Exactly solvable pieces for the spin-1/2 Heisenberg model on a four-coordinated trigonal net, J = (1/3, 1)

Spins 1/2 sit on an infinite four-coordinated trigonal net. Its 3D cell has three sites (A1 to A3), and A2(−1,0,1) is A2 shifted by (−1,0,1) cells. Each cell's six bonds form two symmetry classes:
class 1, J₁ = 1/3: A1–A2(−1,0,1), A1–A3(−1,0,−1), A2–A3 (making chains)
class 2, J₂ = 1: A1–A2, A1–A3(0,1,0), A2–A3(0,1,−1) (making chains)
H = Σ J Sᵢ·Sⱼ counts each bond once, with ħ = 1. Bound the ground-state energy per site, e.

Decimal bounds are rounded outwards (lower ones down, upper ones up). Gaps and percentages come from the printed numbers.

Let cₖ be the mean of ⟨S·S⟩ over class k. The classes have 1 and 1 bonds per site, so e = (1/3)c₁ + c₂. An operator inequality on a small piece, averaged over its symmetry copies, constrains c₁ and c₂ in any state. Minimizing e under such constraints gives a lower bound. A piece's sites are numbered as listed, and a sum of spins shares its letter with its quantum number.

Single bonds allow −3/4 ≤ c₁, c₂ ≤ 1/4, so e ≥ −1, with the optimum c = (−3/4, −3/4).

Stars.
(a) On the two-arm star {A1, A2, A3(0,1,0)}, K = S₂+S₃ and T = S₁+K give S₁·K = (1/2)T(T+1) − (1/2)K(K+1) − 3/8, with minimum −1 at (K, T) = (1, 1/2) (next 0 at (0, 1/2), then 1/2 at (1, 3/2)). Its two bonds of class 2 give 2c₂ ≥ −1, which the last optimum's −3/2 violates.
(b) On the three-arm star {A1, A2, A3(0,1,0), A2(−1,0,1)}, K = S₂+S₃+S₄ and T = S₁+K give S₁·K = (1/2)T(T+1) − (1/2)K(K+1) − 3/8, with minimum −5/4 at (K, T) = (3/2, 1) (next −3/4 at (1/2, 0), then 1/4 at (1/2, 1)). Its bonds 1–4 (class 1) and 1–2, 1–3 (class 2) give c₁ + 2c₂ ≥ −5/4, which the last optimum's −9/4 violates.
By (a) and (b), e = (1/6)(2c₂) + (1/3)(c₁ + 2c₂) ≥ −1/6 − 5/12 = −7/12, now at c = (−1/4, −1/2).

Trial states give upper bounds.
Point the spins in a plane, with A1 at 0°, A2 at 165°, A3 at 315°, and turn them by 240°, 240° and 225° per cell along the three axes. Then c₁ = (1/4)cos 150° and c₂ = (1/4)cos 165°, so e ≤ −0.3136.
Put A2 down and A1 and A3 up, reversing with each step along the second or third axis. Then 2 of 3 and 3 of 3 bonds are antiparallel, so c = (−1/12, −1/4) and e ≤ −5/18 < −0.2777.
On each antiparallel bond of class 2, with i up and j down, now apply exp(−2iθ SˣᵢSʸⱼ), and write s = sin θ, u = cos θ. These gates commute, and a partner of spin S shortens a site's mean spin by u^(2S). Summing 2S over a site's partners gives m = 2. With g = uᵐ⁻¹, a gated bond's ⟨S·S⟩ is multiplied by gᵢgⱼ + s(gᵢ + gⱼ), and any other's by u^(2S) for each partner that its ends don't share:
  c₁ = −(1/12)u⁴
  c₂ = −(1/4)u² − (1/2)su
At s = 0.5, c ≈ (−0.046875, −0.4040) and e ≤ −0.4196.
Or isolate the bonds {A1, A3(0,1,0)}, {A2, A3(0,1,−1)} and {A1(0,0,1), A2(0,0,1)}, repeated by (1,0,0), (0,1,0) and (0,0,2). Rotation-averaged ground states make all other bonds vanish. So e ≤ (−3 × 3/4)/6 = −3/8 = −0.375.

Each row keeps the pieces above it, except in the last column. Gaps run from the exact fractions above to the −0.4196 of the gated state, relative to its magnitude.
pieces added | inequalities kept for these pieces (the strongest for each left side) | e ≥ | gap | e ≥ from these and single bonds
single bonds | 4 | −1.0000 | 138% | −1.0000
stars | 5 | −0.5834 | 39% | −0.5834
Of the inequalities kept in all rows together, three aren't printed above, as no bound in the table needs them.

So −0.5834 ≤ e ≤ −0.4196. The gated state leaves slack 0.1920 in (a) and 0.3951 in (b). Multiplied by 1/6 and 1/3, that is 20% and 80% of the gap of 0.1638. With e ≤ −0.4196, the inequalities above force −0.500 ≤ c₂ ≤ −0.169.

Varying J₁ alone also uses:
  2c₁ + c₂ ≥ −5/4, from equal weights on the three-arm star {A1, A2, A2(−1,0,1), A3(−1,0,−1)}
  2c₁ + 2c₂ ≥ −3/2, from equal weights on the four-arm star {A1, A2, A3(0,1,0), A2(−1,0,1), A3(−1,0,−1)}
The bound is then a broken line:
J₁ | optimal c | e ≥
0 to 1 | (−1/4, −1/2) | −1/2 − (1/4)J₁
1 to 2 | (−1/2, −1/4) | −1/4 − (1/2)J₁